A contact force in a linear-plus-cubic potential

(a) A particle on the line has H = −d²/dx² − (1/2)δ(x) + V with V = 9|x|³ + 2|x| (ħ²/2m = 1). Enclose its lowest energy E₀.
(b) As in (a), with V = 9|x|³ + 9|x|.

Bounds are rounded outwards (lower ones down, upper ones up). Gaps and percentages come from the rounded numbers as printed.

(a) The ground state is even, so work on x > 0. The energy is ∫(ψ′² + Vψ²) − (1/4)ψ(0)². Completing the square with any W gives ∫((ψ′ + Wψ)² + Uψ²), with U = V + W′ − W², plus a boundary term. The boundary term is (W(0) − 1/4)ψ(0)², so W(0) = 1/4 gives E₀ ≥ inf U.

For W = 1/4, U = 9x³ + 2x − 1/16, and
  U + 1/8 = 9x³ + 2x + 1/16 ≥ 0
so E₀ ≥ −1/8 = −0.125.

With W = 1/4 + ax, inf U is largest near a = 2.51. For W = 1/4 + 5x/2, U = 9x³ + 2x + 5/2 − (25x²/4 + 5x/4 + 1/16), and
  U − 23/10 = 9x³ − 25x²/4 + 3x/4 + 11/80 = 9x(x − 2/5)² + (19/20)(x − 69/190)² + 29/2375 ≥ 0
so E₀ ≥ 23/10 = 2.3.

Upper bound. In this form of the energy a trial state needs no condition at 0. Take ψ = (1 + 3x)φ with φ = e^(−3x), so that ψ′/φ = −9x. Averaging over the normalized φ², ⟨xⁿ⁺¹⟩/⟨xⁿ⟩ = (n + 1)/6, so ⟨x⟩ = 1/6, ⟨x²⟩ = 1/18, ⟨x³⟩ = 1/36, ⟨x⁴⟩ = 1/54 and ⟨x⁵⟩ = 5/324. Then
  norm = ⟨9x² + 6x + 1⟩ = 1/2 + 1 + 1 = 5/2
  kinetic = ⟨81x²⟩ = 9/2
  potential = ⟨81x⁵ + 54x⁴ + 27x³ + 12x² + 2x⟩ = 5/4 + 1 + 3/4 + 2/3 + 1/3 = 4
Also ψ(0)²/∫φ² = 6, so E₀ ≤ (9/2 + 4 − 3/2)/(5/2) = 14/5 = 2.8.

Take ψ = (1 + 4x + 45x²/4)φ with φ = e^(−9x/2), so that ψ′/φ = −405x²/8 + 9x/2 − 1/2. Averaging over the normalized φ², ⟨xⁿ⁺¹⟩/⟨xⁿ⟩ = (n + 1)/9, so ⟨x⟩ = 1/9, ⟨x²⟩ = 2/81, ⟨x³⟩ = 2/243, ⟨x⁴⟩ = 8/2187, ⟨x⁵⟩ = 40/19683, ⟨x⁶⟩ = 80/59049 and ⟨x⁷⟩ = 560/531441. Then
  norm = ⟨2025x⁴/16 + 90x³ + 77x²/2 + 8x + 1⟩ = 25/54 + 20/27 + 77/81 + 8/9 + 1 = 655/162
  kinetic = ⟨164025x⁴/64 − 3645x³/8 + 567x²/8 − 9x/2 + 1/4⟩ = 75/8 − 15/4 + 7/4 − 1/2 + 1/4 = 57/8
  potential = ⟨18225x⁷/16 + 810x⁶ + 4797x⁵/8 + 252x⁴ + 86x³ + 16x² + 2x⟩ = 875/729 + 800/729 + 2665/2187 + 224/243 + 172/243 + 32/81 + 2/9 = 12604/2187
Also ψ(0)²/∫φ² = 9, so E₀ ≤ (57/8 + 12604/2187 − 9/4)/(655/162) = 37225/14148 < 2.632.

So 2.300 ≤ E₀ ≤ 2.632, a gap of 13% of the height above the sum of min V and the bare contact level (2.65). Numerically (uncertified) E₀ ≈ 2.5862. On the same scale the lower bounds −0.125 and 2.300 miss it by 102% and 11%, and the upper bounds 2.800 and 2.632 by 8.1% and 1.7%.

(b) The boundary term is (W(0) − 1/4)ψ(0)², so W(0) = 1/4 gives E₀ ≥ inf U.

For W = 1/4, U = 9x³ + 9x − 1/16, and
  U + 1/8 = 9x³ + 9x + 1/16 ≥ 0
so E₀ ≥ −1/8 = −0.125.

With W = 1/4 + ax, inf U is largest near a = 3.99. For W = 1/4 + 4x, U = 9x³ + 9x + 4 − (16x² + 2x + 1/16), and
  U − 153/40 = 9x³ − 16x² + 7x + 9/80 = 9x(x − 9/10)² + (1/5)(x − 3/4)² + x/100 ≥ 0
so E₀ ≥ 153/40 = 3.825.

With W = 1/4 + ax/(x + 2), inf U is largest near a = 8.71. For W = 1/4 + 26x/(3(x + 2)), U = 9x³ + 9x + 52/(3(x + 2)²) − (107x + 6)²/(144(x + 2)²), and
  (x + 2)²(U − 205/48) = 9x⁵ + 36x⁴ + 45x³ − 430x²/9 + 10x = x²(x − 1/3)²(9x + 42) + 72x(x − 59/162)² + 328x/729 ≥ 0
so E₀ ≥ 205/48 > 4.270.

Upper bound. Take ψ = (1 + 7x/2)φ with φ = e^(−7x/2), so that ψ′/φ = −49x/4. Averaging over the normalized φ², ⟨xⁿ⁺¹⟩/⟨xⁿ⟩ = (n + 1)/7, so ⟨x⟩ = 1/7, ⟨x²⟩ = 2/49, ⟨x³⟩ = 6/343, ⟨x⁴⟩ = 24/2401 and ⟨x⁵⟩ = 120/16807. Then
  norm = ⟨49x²/4 + 7x + 1⟩ = 1/2 + 1 + 1 = 5/2
  kinetic = ⟨2401x²/16⟩ = 49/8
  potential = ⟨441x⁵/4 + 63x⁴ + 477x³/4 + 63x² + 9x⟩ = 270/343 + 216/343 + 1431/686 + 18/7 + 9/7 = 5049/686
Also ψ(0)²/∫φ² = 7, so E₀ ≤ (49/8 + 5049/686 − 7/4)/(5/2) = 32201/6860 < 4.695.

Take ψ = (1 + 14x/3 + 35x²/3)φ with φ = e^(−5x), so that ψ′/φ = −175x²/3 − 1/3. Averaging over the normalized φ², ⟨xⁿ⁺¹⟩/⟨xⁿ⟩ = (n + 1)/10, so ⟨x⟩ = 1/10, ⟨x²⟩ = 1/50, ⟨x³⟩ = 3/500, ⟨x⁴⟩ = 3/1250, ⟨x⁵⟩ = 3/2500, ⟨x⁶⟩ = 9/12500 and ⟨x⁷⟩ = 63/125000. Then
  norm = ⟨1225x⁴/9 + 980x³/9 + 406x²/9 + 28x/3 + 1⟩ = 49/150 + 49/75 + 203/225 + 14/15 + 1 = 1717/450
  kinetic = ⟨30625x⁴/9 + 350x²/9 + 1/9⟩ = 49/6 + 7/9 + 1/9 = 163/18
  potential = ⟨1225x⁷ + 980x⁶ + 1631x⁵ + 1064x⁴ + 415x³ + 84x² + 9x⟩ = 3087/5000 + 441/625 + 4893/2500 + 1596/625 + 249/100 + 42/25 + 9/10 = 54519/5000
Also ψ(0)²/∫φ² = 10, so E₀ ≤ (163/18 + 54519/5000 − 5/2)/(1717/450) < 4.576.

So 4.270 ≤ E₀ ≤ 4.576, a gap of 6.6% of the height above the sum of min V and the bare contact level (4.61). Numerically (uncertified) E₀ ≈ 4.5458. On the same scale the lower bounds −0.125, 3.825 and 4.270 miss it by 101%, 16% and 6.0%, and the upper bounds 4.695 and 4.576 by 3.2% and 0.66%.